Raising a lower bound a few operators at a time: 5 electrons in 4 orbitals of FeF(CO)₃

FeF(CO)₃, square planar at the metal. It lies in the yz plane. Bond lengths in Å: C5–O6 1.15. We keep 5 electrons in 4 localized ROHF/6-31G orbitals of the doublet, and freeze the other 72. Filled in the mean field: 1 = πx(C5–O6), 2 = dxy(Fe). Half filled: 3 = d(Fe). Empty: 4 = πx*(C5–O6).

Let a_p and b_p remove an up and a down electron from orbital p, and E_pq = a_p†a_q + b_p†b_q. Then H = Σ h_pq E_pq + ½ Σ (pq|rs) (E_pq E_rs − δ_qr E_ps) is defined by these rounded integrals, with h_pq = h_qp and (pq|rs) = (qp|rs) = (rs|pq). Any others are set to zero. That can drop small repulsion integrals, apart from their mean field, which we add to h. With that and the rounding, this H is only a model of the active space. Energies are in millihartree.
h11 = −1893, h22 = −2332, h33 = −2334, h44 = −1559, h12 = −4, h14 = −15, h24 = 143
(11|11) = 632, (11|22) = 205, (11|33) = 194, (11|44) = 510, (22|22) = 754, (22|33) = 746, (22|44) = 292, (33|33) = 821, (33|44) = 278, (44|44) = 548
(12|12) = 5, (14|14) = 143, (23|23) = 21, (24|24) = 40, (34|34) = 2
(11|12) = −7, (11|14) = −119, (11|24) = 54, (22|12) = −13, (22|14) = 48, (22|24) = −115, (33|12) = −14, (33|14) = 45, (33|24) = −117, (44|12) = 12, (44|14) = 21, (44|24) = 49
(12|14) = 21, (12|24) = 7, (23|34) = −5

E₀ is the lowest energy of this finite-basis H for 5 electrons with total spin 1/2. ⟨H⟩ is linear in the moments γ_pq = ⟨E_pq⟩ and Γ(pq|rs) = ⟨E_pq E_rs⟩ − δ_qr γ_ps, the spin-free one- and two-electron reduced density matrices (RDMs). As H is real, we can take the state to be real, with γ_pq = γ_qp and Γ(pq|rs) = Γ(rs|pq) = Γ(qp|sr). Minimizing ⟨H⟩ over all values of the moments that meet a chosen set of necessary conditions is a semidefinite program, and gives a lower bound (the variational 2-RDM method, or bootstrap).

Our operators are the excitations E_pq, the triplet excitations M_pq = √6 b_p†a_q, the singlet pairs S_pq = b_q a_p + b_p a_q, the triplet pairs T_pq = √6 a_q a_p, the hole pairs S† and T†, and c_p = √2 a_p and c†. The square roots only clear fractions. Averaging a state over all directions of its spin leaves γ and Γ unchanged, so we always do so, for trial states too. Then γ and Γ determine the averages of our operators' products. Normal ordering gives
⟨E_pq†E_rs⟩ = δ_pr γ_qs + Γ(qp|rs)
⟨M_pq†M_rs⟩ = 3δ_pr γ_qs − Γ(qp|rs) − 2Γ(qs|rp)
⟨S_pq†S_rs⟩ = Γ(pr|qs) + Γ(ps|qr)
⟨T_pq†T_rs⟩ = Γ(pr|qs) − Γ(ps|qr)
For holes, add 2δ_pq w_rs + 2δ_rs w_pq − δ_ps w_rq − δ_rq w_ps to each Γ(pq|rs), where w = δ − γ.

The N-representability conditions that we impose are:
- Sum rules, two for the number of electrons and one for the total spin: Σ γ_pp = 5, Σ_r Γ(pq|rr) = 4γ_pq and Σ Γ(pq|qp) = −4.
- Box bounds: 0 ≤ γ_pp ≤ 2, 0 ≤ Γ(pp|qq) ≤ 4, and any other γ is within ±1 and Γ within ±2.
- ⟨A†A⟩ ≥ 0 for each single operator A above.
- The square O†O has ⟨O†O⟩ ≥ 0 for every real combination O of the operators in a chosen basis, so that their moment matrix ⟨A†B⟩ is positive semidefinite. It has a block for each type of operator, and the constant 1 counts as type E. Complete blocks give the P (S, T), Q (S†, T†) and G (E, M) conditions.

This H is small enough to diagonalize, so we do that first. To make a trial state, we take the main kets of the exact lowest state, and optimize and round their amplitudes. This trial state, which we don't normalize, gives an upper bound. In its kets, pq creates the singlet pair a_p†b_q† + a_q†b_p†, pp creates a_p†b_p†, and a lone p creates a_p†.
ψ = 100|11 22 3⟩ − 15|22 44 3⟩ − 3|11 44 3⟩ + 3|14 22 3⟩
Its energy is U ≈ −6750.802, and its correlation energy, counted from its first ket, is 22. The orbitals hold 1.95, 2.00, 1.00 and 0.05 electrons. By the gap we mean U minus the lower bound, and by a gain or loss a rise or fall of the lower bound. We also solve with complete blocks beforehand, and use that bound and E₀ to judge our progress and decide when to stop.

We start with these operators in the basis:
Complete blocks: S, T
The bound is then −7704.

At each step we look for single operators or small groups that would rule out the current minimizer, and shortlist them, mainly by cheap estimates that use ψ. We try each candidate by solving again, and keep the one that raises the bound most per operator. Those that we show or work through are picked afterwards: the winner, and a sample that favours large gains and violations. Choices are made before rounding, and ties or very near ties are broken arbitrarily. Gains, losses and computed bounds follow from the rounded gaps, so a very small gain or loss shows as zero. Moments, matrix entries, weights and other diagnostics are each rounded from unrounded values, so they can disagree in the last digits, or show as zero when small. Numbers are computed in floating point unless they are called proved. Proved bounds are rounded outwards, and the windows between them come from the printed numbers, as do percentages. By the minimizer we mean the optimal moments, taken near their analytic centre if they aren't unique.

The dual solution is a certificate: it writes ⟨H⟩ as the bound plus nonnegative terms, such as weighted squares. A term's slack is its value in ψ, so the slacks add up to the gap and show where the bound, or ψ, falls short. In a tight certificate, an operator's square can therefore have a large weight only if the operator nearly annihilates ψ. A certificate's split into squares isn't unique, so squares that we quote in different places can come from different splits. If a square averages to −v at the minimizer, forcing it up to zero should raise the bound by about kv²/2, where k is its stiffness. A new operator often gains more than that, since it allows other squares too. One extra solve gives the stiffness of every square: 1/k = gᵀ(∇²Φ)⁻¹g, where g is the gradient of that average with respect to the independent moments, and Φ = −μ Σ log det is the interior-point solver's barrier, summed over the blocks and scalar inequalities, at the central path's point with μ = gap/200.

Step 1. The gap is 953. We try 22 candidates, and show 8.
Terms with most slack, taking at most one from each block: the square of T12 + 0.87 T14 − 0.5 T24 with weight 39 has 233; the square of S14 − 0.61 S11 − 0.25 S44 + 0.13 S12 + … with weight 112 has 135; the square of S44† with weight 30 has 119.
The off-diagonal moments that lower the minimizer's energy most, relative to ψ, are Γ(24|33) = 1.30 (0.00 in ψ; coefficient −234 in ⟨H⟩, counting every term with this moment), Γ(14|22) = −1.96 (0.10 in ψ; coefficient 96 in ⟨H⟩), Γ(22|24) = 0.80 (0.00 in ψ; coefficient −230 in ⟨H⟩) and Γ(11|24) = −1.53 (0.00 in ψ; coefficient 108 in ⟨H⟩).
add | lowest eigenvector of the enlarged matrix | eigenvalue −v | eigenvector's square in ψ | k | kv²/2 | gain
E14, E22, E41 | 0.6 E14 + 0.6 E41 + 0.6 E22 | −1.6 | 1.8 | 140 | 179 | 62
E14, E24, E33 | 0.6 E14 + 0.6 E33 − 0.6 E24 | −1.9 | 0.37 | 230 | 415 | 182
M12, M14, M42 | 0.7 M12 − 0.6 M42 − 0.4 M14 | −3.8 | 2.1 | 31 | 224 | 102
M12, M22, M42 | 0.6 M12 − 0.6 M42 − 0.5 M22 | −4.5 | 2.0 | 10 | 101 | 49
M12, M42 | 0.8 M12 − 0.7 M42 | −2.4 | 2.7 | 32 | 92 | 39
S11†, S14† | 0.7 S11† − 0.7 S14† | −2.5 | 0.03 | 400 | 1250 | 281
S12†, S14† | 0.8 S14† + 0.6 S12† | −0.62 | 0.002 | 1900 | 365 | 86
T12†, T14† | 0.8 T14† + 0.7 T12† | −2.0 | 0 | 340 | 680 | 257
We keep S11† and S14†. The new certificate has S11† in the square of S11† − 0.71 S14†, with weight 87.

Step 2. The gap is 672. We try 22 candidates, and show 12.
(a) The minimizer has γ44 = 1.16 (0.05 in ψ) and Γ(11|24) = −1.58 (0.00 in ψ; coefficient 108 in ⟨H⟩). For A = T14† and B = T12†,
⟨A†A⟩ = 6 − 3γ11 − 3γ44 + Γ(11|44) − Γ(14|41) = 0
⟨A†B⟩ = −3γ24 + Γ(11|24) − Γ(12|41) = −2.35, ⟨B†B⟩ = 6 − 3γ11 − 3γ22 + Γ(11|22) − Γ(12|21) = 0.99
So O = A + 0.8B has ⟨O†O⟩ = −3.1, against 0 in ψ.
Adding T12† and T14† would give the enlarged matrix the lowest eigenvalue −1.9, whose eigenvector's square has stiffness 380, which suggests a gain of 686, except that a gain can't exceed the gap. They gain 235.
(b) The minimizer has Γ(11|24) = −1.58 (0.00 in ψ; coefficient 108 in ⟨H⟩) and Γ(11|11) = 0.67 (1.95 in ψ). For A = E11, B = E24 and C = E22,
⟨A†A⟩ = γ11 + Γ(11|11) = 2.01
⟨A†B⟩ = Γ(11|24) = −1.58, ⟨B†B⟩ = γ44 + Γ(24|42) = 0.67
⟨A†C⟩ = Γ(11|22) = 2.50, ⟨B†C⟩ = γ24 + Γ(22|24) = 0.72, ⟨C†C⟩ = γ22 + Γ(22|22) = 2.50
So O = A + B − 0.8C has ⟨O†O⟩ = −4.0, against 0.22 in ψ.
Adding E11, E22 and E24 would give eigenvalue −1.5 and stiffness 550, so we expect 619. They gain 244.
(c) The minimizer has Γ(11|24) = −1.58 (0.00 in ψ; coefficient 108 in ⟨H⟩) and γ44 = 1.16 (0.05 in ψ). For A = S14† and B = S12†,
⟨A†A⟩ = 2 − γ11 − γ44 + Γ(11|44) + Γ(14|41) = 0
⟨A†B⟩ = −γ24 + Γ(11|24) + Γ(12|41) = −0.88, ⟨B†B⟩ = 2 − γ11 − γ22 + Γ(11|22) + Γ(12|21) = 0.67
So O = A + 0.7B has ⟨O†O⟩ = −0.90, against 0.004 in ψ.
Adding S12† would give eigenvalue −0.61 and stiffness 1600, so we expect 298. It gains 88.
Gains from other candidates: E11, E24 and E33 → 293; E33 and E44 → 13; M12 and M14 → 15; M12, M21 and M22 → 15; M21 and M41 → 39; S22† → 22; T12† and T24† → 24; T14† and T24† → 38; T23† and T34† → 121.
We keep T12† and T14†. Since T12† puts an electron into the nearly full dxy(Fe), it nearly annihilates ψ, and its square averages to about 0 there. The new certificate has T12† in the square of T14† + 0.38 T12†, with weight 169.

Step 3. The gap is 437. We try 22 candidates, and show 12.
Slack in each block or other part of the certificate, leaving out any that rounds to zero: single operators 48, S 293, S† 7, T 89.
(a) The minimizer has Γ(22|44) = 2.12 (0.09 in ψ) and Γ(24|44) = −0.76 (0.00 in ψ; coefficient 98 in ⟨H⟩). For A = M42, B = M44 and C = M11,
⟨A†A⟩ = 3γ22 − 2Γ(22|44) − Γ(24|42) = 0.55
⟨A†B⟩ = 3γ24 − 3Γ(24|44) = 3.20, ⟨B†B⟩ = 3γ44 − 3Γ(44|44) = 2.06
⟨A†C⟩ = −Γ(11|24) − 2Γ(12|41) = 1.84, ⟨B†C⟩ = −Γ(11|44) − 2Γ(14|41) = 0, ⟨C†C⟩ = 3γ11 − 3Γ(11|11) = 2.44
So O = A − 0.7B − 0.4C has ⟨O†O⟩ = −4.0, against 5.9 in ψ.
Adding M11, M42 and M44 would give eigenvalue −2.4 and stiffness 21, so we expect 60. They gain 34.
(b) The minimizer has γ44 = 1.31 (0.05 in ψ) and Γ(24|44) = −0.76 (0.00 in ψ; coefficient 98 in ⟨H⟩). For A = S44†, B = S24† and C = S22†,
⟨A†A⟩ = 4 − 4γ44 + 2Γ(44|44) = 0
⟨A†B⟩ = −2γ24 + 2Γ(24|44) = −2.13, ⟨B†B⟩ = 2 − γ22 − γ44 + Γ(22|44) + Γ(24|42) = 1.01
⟨A†C⟩ = 2Γ(24|24) = −1.50, ⟨B†C⟩ = −2γ24 + 2Γ(22|24) = 1.18, ⟨C†C⟩ = 4 − 4γ22 + 2Γ(22|22) = 0
So O = A + 0.6B + 0.5C has ⟨O†O⟩ = −3.0, against 3.8 in ψ.
Adding S22†, S24† and S44† would give eigenvalue −1.9 and stiffness 99, so we expect 179. They gain 145, and separately they gain 23, 26 and 26.
(c) The minimizer has Γ(12|41) = −0.93 (0.00 in ψ; coefficient 42 in ⟨H⟩) and γ44 = 1.31 (0.05 in ψ). For A = S14† and B = S12†,
⟨A†A⟩ = 2 − γ11 − γ44 + Γ(11|44) + Γ(14|41) = 0
⟨A†B⟩ = −γ24 + Γ(11|24) + Γ(12|41) = −1.23, ⟨B†B⟩ = 2 − γ11 − γ22 + Γ(11|22) + Γ(12|21) = 1.01
So O = A + 0.7B has ⟨O†O⟩ = −1.2, against less than 0.01 in ψ.
Adding S12† would give eigenvalue −0.83 and stiffness 620, so we expect 214. It gains 131.
Gains from other candidates: E11, E24 and E33 → 72; E24, E33 and E44 → 50; M12 and M21 → 8; M22 and M42 → 20; M24 and M42 → 20; M24 and M44 → 13; S22† → 23; S33† → 0; T24† → 20.
We keep S12†, which puts a singlet pair into πx(C5–O6) and dxy(Fe). Since S12† puts an electron into the nearly full dxy(Fe), it nearly annihilates ψ, and its square averages to about 0 there. The new certificate has S12† in the square of S14† + 0.31 S12† − 0.08 S11†, with weight 288.

Step 4. The gap is 306. We try 22 candidates, and show 7.
Terms with most slack: the square of S11 + 0.51 S44 + 0.07 S12 − 0.07 S14 + … with weight 37 has 123; the square of T23 − 0.87 T13 + 0.07 T34 with weight 11 has 59.
(a) The minimizer has γ44 = 1.34 (0.05 in ψ), γ11 = 1.10, γ14 = −0.23, Γ(11|44) = 0.93, Γ(14|41) = −0.39, Γ(14|44) = 0.44 and Γ(44|44) = 0.81. For O = S14† − 0.9 S44†,
⟨O†O⟩ = [2 − γ11 − γ44 + Γ(11|44) + Γ(14|41)] + 0.81[4 − 4γ44 + 2Γ(44|44)] − 1.8[2Γ(14|44) − 2γ14] = 0.10 + 0.21 − 2.41 = −2.10, against 3.4 in ψ.
Adding S44† would give eigenvalue −1.5 and stiffness 93, so we expect 105. It gains 54.
(b) The minimizer has Γ(12|44) = −1.38 (0.00 in ψ; coefficient 24 in ⟨H⟩) and γ44 = 1.34 (0.05 in ψ). For A = S14† and B = S24†,
⟨A†A⟩ = 2 − γ11 − γ44 + Γ(11|44) + Γ(14|41) = 0.10
⟨A†B⟩ = −γ12 + Γ(12|44) + Γ(14|42) = −1.13, ⟨B†B⟩ = 2 − γ22 − γ44 + Γ(22|44) + Γ(24|42) = 0.96
So O = A + 0.7B has ⟨O†O⟩ = −1.0, against less than 0.01 in ψ.
Adding S24† would give eigenvalue −1.1 and stiffness 53, so we expect 32. It gains 57.
Gains from other candidates: E13 and E43 → 8; E21, E33 and E44 → 43; M14 and M24 → 26; S22† → 43; T24† → 48.
We keep S24†, which puts a singlet pair into dxy(Fe) and πx*(C5–O6).

Step 5. The gap is 248.9. We try 22 candidates, and show 9.
(a) The minimizer has Γ(22|44) = 2.25 (0.09 in ψ), Γ(22|24) = 0.80 (0.00 in ψ; coefficient −230 in ⟨H⟩), γ22 = 1.51 (2.00 in ψ), Γ(22|22) = 1.01 and Γ(24|42) = −0.38. For O = M42 + 0.8 M22,
⟨O†O⟩ = [3γ22 − 2Γ(22|44) − Γ(24|42)] + 0.64[3γ22 − 3Γ(22|22)] − 4.8Γ(22|24) = 0.41 + 0.96 − 3.84 = −2.47, against 5.9 in ψ.
Adding M22 and M42 would give eigenvalue −1.5 and stiffness 7.1, so we expect 8.0. They gain 8.5.
(b) The minimizer has Γ(22|44) = 2.25 (0.09 in ψ) and Γ(24|24) = −0.83 (−0.06 in ψ; coefficient 40 in ⟨H⟩). For A = M24 and B = M42,
⟨A†A⟩ = 3γ44 − 2Γ(22|44) − Γ(24|42) = 0
⟨A†B⟩ = −3Γ(24|24) = 2.49, ⟨B†B⟩ = 3γ22 − 2Γ(22|44) − Γ(24|42) = 0.40
So O = A − 0.9B has ⟨O†O⟩ = −4.2, against 4.4 in ψ.
Adding M24 and M42 would give eigenvalue −2.3 and stiffness 12, so we expect 32. They gain 22.1.
(c) The minimizer has γ44 = 1.37 (0.05 in ψ). For A = T14† and B = T24†,
⟨A†A⟩ = 6 − 3γ11 − 3γ44 + Γ(11|44) − Γ(14|41) = 0
⟨A†B⟩ = −3γ12 + Γ(12|44) − Γ(14|42) = −2.89, ⟨B†B⟩ = 6 − 3γ22 − 3γ44 + Γ(22|44) − Γ(24|42) = 0
So O = A + B has ⟨O†O⟩ = −5.8, against 0 in ψ.
Adding T24† would give eigenvalue −2.9 and stiffness 28, so we expect 118. It gains 61.1.
Gains from other candidates: E21, E33 and E44 → 36.3; E41 and E42 → 9.6; M21 and M22 → 1.2; M21, M22 and M24 → 21.9; M22 and M24 → 21.1; S22† → 38.1.
We keep T24†, which puts a triplet pair into dxy(Fe) and πx*(C5–O6).

Step 6. The gap is 187.8. We try 22 candidates, and show 11.
Slack by part: single operators 52, S 122, S† 12, T 2.
Terms with most slack: the square of S44 + 0.95 S11 + 0.93 S24 + 0.35 S12 + … with weight 22 has 64; the square of S44† with weight 13 has 51.
(a) The minimizer has Γ(22|44) = 2.31 (0.09 in ψ) and Γ(22|24) = 0.92 (0.00 in ψ; coefficient −230 in ⟨H⟩). For A = M24 and B = M22,
⟨A†A⟩ = 3γ44 − 2Γ(22|44) − Γ(24|42) = 0
⟨A†B⟩ = 3γ24 − 3Γ(22|24) = −3.38, ⟨B†B⟩ = 3γ22 − 3Γ(22|22) = 1.52
So O = A + 0.8B has ⟨O†O⟩ = −4.4, against 0.01 in ψ.
Adding M22 and M24 would give eigenvalue −2.7 and stiffness 3.4, so we expect 12. They gain 8.5.
(b) The minimizer has Γ(22|24) = 0.92 (0.00 in ψ; coefficient −230 in ⟨H⟩), Γ(22|22) = 0.99 (2.00 in ψ), γ22 = 1.49, γ24 = −0.21, γ44 = 1.40, Γ(22|44) = 2.31 and Γ(24|42) = −0.41. For O = S22† − 0.8 S24†,
⟨O†O⟩ = [4 − 4γ22 + 2Γ(22|22)] + 0.64[2 − γ22 − γ44 + Γ(22|44) + Γ(24|42)] − 1.6[2Γ(22|24) − 2γ24] = 0.02 + 0.65 − 3.62 = −2.95, against less than 0.01 in ψ.
Adding S22† would give eigenvalue −1.9 and stiffness 10, so we expect 18. It gains 23.4.
Gains from other candidates: E11 and E33 → 8.7; E22, E24 and E44 → 14.9; E22, E42 and E44 → 12.7; E23 and E43 → 1.1; M22 and M42 → 13.9; M24 and M42 → 21.2; M33 and M42 → 2.7; S44† → 20.1; T23† and T34† → 3.9.
We keep S22†, which puts a singlet pair into dxy(Fe).

Step 7. The gap is 164.4. We try 22 candidates, and show 10.
(a) The minimizer has γ44 = 1.34 (0.05 in ψ), Γ(24|44) = −0.80 (0.00 in ψ; coefficient 98 in ⟨H⟩), γ22 = 1.34, γ24 = 0.36, Γ(22|44) = 2.05, Γ(24|42) = −0.06 and Γ(44|44) = 0.69. For O = S44† + 0.8 S24†,
⟨O†O⟩ = [4 − 4γ44 + 2Γ(44|44)] + 0.64[2 − γ22 − γ44 + Γ(22|44) + Γ(24|42)] + 1.6[2Γ(24|44) − 2γ24] = 0.02 + 0.84 − 3.71 = −2.85, against 3.9 in ψ.
Adding S44† would give eigenvalue −2.1 and stiffness 19, so we expect 42. It gains 38.1.
(b) The minimizer has γ44 = 1.34 (0.05 in ψ) and Γ(24|33) = 1.32 (0.00 in ψ; coefficient −234 in ⟨H⟩). For A = T23† and B = T34†,
⟨A†A⟩ = 6 − 3γ22 − 3γ33 + Γ(22|33) − Γ(23|32) = 0
⟨A†B⟩ = 3γ24 + Γ(23|34) − Γ(24|33) = −0.73, ⟨B†B⟩ = 6 − 3γ33 − 3γ44 + Γ(33|44) − Γ(34|43) = 0.31
So O = A + 0.8B has ⟨O†O⟩ = −1.0, against 1.9 in ψ.
Adding T23† and T34† would give eigenvalue −0.59 and stiffness 19, so we expect 3.3. They gain 4.7, though neither helps alone.
(c) The minimizer has Γ(22|44) = 2.05 (0.09 in ψ) and Γ(24|44) = −0.80 (0.00 in ψ; coefficient 98 in ⟨H⟩). For A = M42 and B = M44,
⟨A†A⟩ = 3γ22 − 2Γ(22|44) − Γ(24|42) = 0
⟨A†B⟩ = 3γ24 − 3Γ(24|44) = 3.46, ⟨B†B⟩ = 3γ44 − 3Γ(44|44) = 1.97
So O = A − 0.8B has ⟨O†O⟩ = −4.3, against 5.9 in ψ.
Adding M42 and M44 would give eigenvalue −2.6 and stiffness 7.6, so we expect 26. They gain 14.5.
Gains from other candidates: E11 and E33 → 1.7; E31, E32 and E34 → 0.0; E31 and E34 → 0.0; E33, E42 and E44 → 28.6; M12 and M42 → 1.1; M23 and M43 → 3.8; M24 and M41 → 0.6.
We keep S44†, which puts a singlet pair into πx*(C5–O6).

Step 8. The gap is 126.3. We try 22 candidates, and show 8.
Slack by part: single operators 2, S 70, S† 54.
Terms with most slack: the square of S44† − 0.95 S22† + 0.76 S24† + 0.75 S11† + … with weight 17 has 55; the square of S44 + 0.66 S24 + 0.49 S22 + 0.24 S33 + … with weight 44 has 40.
(a) The minimizer has Γ(22|22) = 0.59 (2.00 in ψ) and Γ(23|23) = −0.56 (0.00 in ψ; coefficient 21 in ⟨H⟩). For A = S22† and B = S33†,
⟨A†A⟩ = 4 − 4γ22 + 2Γ(22|22) = 0.01
⟨A†B⟩ = 2Γ(23|23) = −1.13, ⟨B†B⟩ = 4 − 4γ33 + 2Γ(33|33) = 0
So O = A + B has ⟨O†O⟩ = −2.3, against less than 0.01 in ψ.
Adding S33† would give eigenvalue −1.5 and stiffness 52, so we expect 59. It gains 16.3.
(b) The minimizer has γ11 = 1.23 (1.95 in ψ), Γ(12|41) = 0.49 (0.00 in ψ; coefficient 42 in ⟨H⟩), Γ(12|21) = −1.17 and Γ(14|41) = −0.47. For O = E21 − 0.5 E41,
⟨O†O⟩ = [γ11 + Γ(12|21)] + 0.25[γ11 + Γ(14|41)] − Γ(12|41) = 0.06 + 0.19 − 0.49 = −0.24, against 0.49 in ψ.
Adding E21 and E41 would give eigenvalue −0.19 and stiffness 25, so we expect 0.5. They gain 0.5.
Gains from other candidates: E11, E33 and E42 → 11.1; E12, E33 and E44 → 1.7; E21 and E44 → 0.5; M23 and M43 → 0.3; M32 and M34 → 3.4; T23† and T34† → 21.2.
We keep S33†, which puts a singlet pair into d(Fe). The new certificate has S33† in the square of S33† + 0.06 S22† − 0.012 S24† + …, with weight 95, and its cross terms with S33† supply −4.4 of the coefficient −10 of Γ(23|43) in ⟨H⟩.

Step 9. The gap is 110.0. We try 22 candidates, and show 10.
(a) The minimizer has γ44 = 1.16 (0.05 in ψ) and γ24 = −0.31 (0.00 in ψ; coefficient 286 in ⟨H⟩). For A = T23† and B = T34†,
⟨A†A⟩ = 6 − 3γ22 − 3γ33 + Γ(22|33) − Γ(23|32) = 0
⟨A†B⟩ = 3γ24 + Γ(23|34) − Γ(24|33) = −0.77, ⟨B†B⟩ = 6 − 3γ33 − 3γ44 + Γ(33|44) − Γ(34|43) = 0.35
So O = A + 0.8B has ⟨O†O⟩ = −1.0, against 1.9 in ψ.
Adding T23† and T34† would give eigenvalue −0.61 and stiffness 22, so we expect 4.1. They gain 12.6, though neither helps alone.
(b) The minimizer has γ44 = 1.16 (0.05 in ψ) and γ12 = −0.38 (0.00 in ψ; coefficient −8 in ⟨H⟩). For A = T23†, B = T34† and C = T13†,
⟨A†A⟩ = 6 − 3γ22 − 3γ33 + Γ(22|33) − Γ(23|32) = 0
⟨A†B⟩ = 3γ24 + Γ(23|34) − Γ(24|33) = −0.77, ⟨B†B⟩ = 6 − 3γ33 − 3γ44 + Γ(33|44) − Γ(34|43) = 0.35
⟨A†C⟩ = −3γ12 + Γ(12|33) − Γ(13|32) = 1.27, ⟨B†C⟩ = 3γ14 + Γ(13|34) − Γ(14|33) = 0.52, ⟨C†C⟩ = 6 − 3γ11 − 3γ33 + Γ(11|33) − Γ(13|31) = 1.58
So O = A + 0.7B − 0.6C has ⟨O†O⟩ = −2.3, against 1.4 in ψ.
Adding T13†, T23† and T34† would give eigenvalue −1.2 and stiffness 7.9, so we expect 5.7. They gain 17.4, though none of them helps alone.
(c) The minimizer has Γ(12|44) = −0.84 (0.00 in ψ; coefficient 24 in ⟨H⟩), γ22 = 1.55 (2.00 in ψ), γ44 = 1.16, Γ(12|21) = −1.23 and Γ(44|44) = 0.48. For O = E12 + 0.5 E44,
⟨O†O⟩ = [γ22 + Γ(12|21)] + 0.25[γ44 + Γ(44|44)] + Γ(12|44) = 0.320 + 0.410 − 0.840 = −0.110, against 0.069 in ψ.
Adding E12 and E44 would give eigenvalue −0.088 and stiffness 27, so we expect 0.1. They gain 0.1.
Gains from other candidates: E11, E24 and E33 → 11.6; M14 and M24 → 3.0; M14, M24 and M44 → 7.2; M22, M24 and M44 → 3.5; M32 and M34 → 1.6; S13†, S23† and S34† → 10.6; S23† and S34† → 10.6.
We keep T23† and T34†. The new certificate has T34† in the square of T23† + 0.09 T34†, with weight 174, and its cross terms with T34† supply 92 of the coefficient 286 of γ24 in ⟨H⟩.

Step 10. The gap is 97.4. We try 22 candidates, and show 6.
Off the diagonal, the energy is lowered most by Γ(24|33) = 0.38 (0.00 in ψ; coefficient −234 in ⟨H⟩), Γ(14|41) = −0.46 (0.00 in ψ; coefficient 143 in ⟨H⟩), Γ(24|44) = −0.43 (0.00 in ψ; coefficient 98 in ⟨H⟩) and Γ(11|24) = −0.36 (0.00 in ψ; coefficient 108 in ⟨H⟩).
add | eigenvector | −v | in ψ | k | kv²/2 | gain
E21, E33, E44 | 0.7 E21 + 0.6 E44 − 0.4 E33 | −0.81 | 0.18 | 38 | 12 | 8.9
M23, M43 | 0.8 M43 + 0.6 M23 | −0.93 | 2.0 | 24 | 10 | 9.1
M24, M44 | 0.9 M24 − 0.4 M44 | −0.55 | 0.005 | 11 | 1.7 | 1.4
M32, M34 | 0.9 M34 + 0.4 M32 | −0.80 | 0.58 | 41 | 13 | 6.7
S23†, S34† | 0.9 S23† − 0.4 S34† | −0.56 | 0.19 | 760 | 119 | 36.3
T13† | 0.8 T23† − 0.5 T13† + 0.1 T34† | −0.95 | 0.061 | 5.9 | 2.7 | 4.8
We keep S23† and S34†. The new certificate has S34† in the square of S23† − 0.11 S34†, with weight 179, and its cross terms with S34† supply −41 of the coefficient −234 of Γ(24|33) in ⟨H⟩.

Step 11. The gap is 61.1. We try 26 candidates, and show 7.
Slack by part: S 6, S† 50, T† 5.
Terms with most slack: the square of S24† + 0.9 S44† + 0.56 S11† + 0.49 S22† + … with weight 19 has 47.
Gains from some candidates: E21, E33 and E44 → 3.7; M14 and M24 → 3.5; M14, M24 and M44 → 5.4; M22 and M24 → 0.5; M24 and M42 → 0.4; S13† → 0.0; T13† → 1.0.
A larger group can help where its members can't. So when progress is slow, we may also add many of a block's operators at once, and repeatedly drop those that the certificate needs least. Of the groups along the way that are small enough for one step (never over 14) and keep over 15% of the gain that the pruning starts with, we take the one that gains most per operator. Blocks that are hardly violated or lack fewer than four operators are left out. A dash means that the operators added gain too little to be worth pruning, or that pruning left no such group.
block | lowest eigenvalue if complete | missing operators | gain from all | group left by pruning | its gain | per operator
E | −1.2 | 17 | 58.4 | 1, E11, E24, E44 | 57.5 | 14.4
M | −1.1 | 16 | 6.1 | M14, M24, M44 | 5.4 | 1.8
c† | −0.0025 | 4 | 0.1 | – | – | –
We keep the constant, E11, E24 and E44.

With 18 operators added, the bound is −6754.42 and the gap is 3.62. We stop here to keep the program small.

To judge what completing one block would gain, we can add up kv²/2 over the negative eigenvectors that it would have at the last minimizer:
block | lowest eigenvalue | Σ kv²/2 | gain
E | −0.029 | 0.36 | 0.95
M | −0.13 | 0.23 | 1.07
S† | −0.055 | <0.01 | 0.01
T† | −0.0088 | <0.01 | 0.00
Completing every block, which gives all of P, Q and G, would leave a gap of 1.733. Adding the T1 and T2 conditions as well, ⟨O†O + OO†⟩ ≥ 0 for every cubic O, would leave 0.186.

The sum-of-squares certificate for the conditions that we chose, rounded to rational numbers and verified in exact arithmetic, proves E₀ ≥ −6754.42. These are some of its main squares:
weight | operator | slack
271 | S14† − 0.3 S11† + 0.19 S12† + 0.06 S24† + … | 0.05
171 | E11 + 0.94 E44 + 0.49 E24 − 2.03 | 0.86
119 | S11† + 0.16 S12† + 0.16 S44† + 0.08 S24† + … | 0.01
109 | S44 + 0.38 S24 + 0.15 S11 − 0.09 S14 + … | 1.56
36 | S33† + 0.14 S22† − 0.07 S24† + … | 0.004
25 | S22† − 0.12 S24† + 0.08 S44† + … | 0.27
The sum E11 + E44 counts the electrons in πx(C5–O6) and πx*(C5–O6) together, and that number fluctuates much less than its parts: its variance is 0.0035 in ψ, against 0.087 for E11 alone.
To see why S11† and S44† go together, note that S11†|22 44 3⟩ = S44†|11 22 3⟩. These kets have amplitudes −15 and 100 in ψ, so they cancel in S11† + 0.15 S44†. Its square averages to 0 in ψ, against 0.088 for S11† alone.
Note that S44|22 44 3⟩ = S11|11 22 3⟩. These kets have amplitudes −15 and 100 in ψ, so they cancel in S44 + 0.15 S11. Its square averages to 0.0036 in ψ, against 0.091 for S44 alone.

With the trial state, we have proved −6754.42 ≤ E₀ ≤ −6750.80, a window of 3.62, or 16% of ψ's correlation energy. Our earlier diagonalization gave E₀ ≈ −6750.99, so the lower bound is off by 3.43 and the upper by 0.19.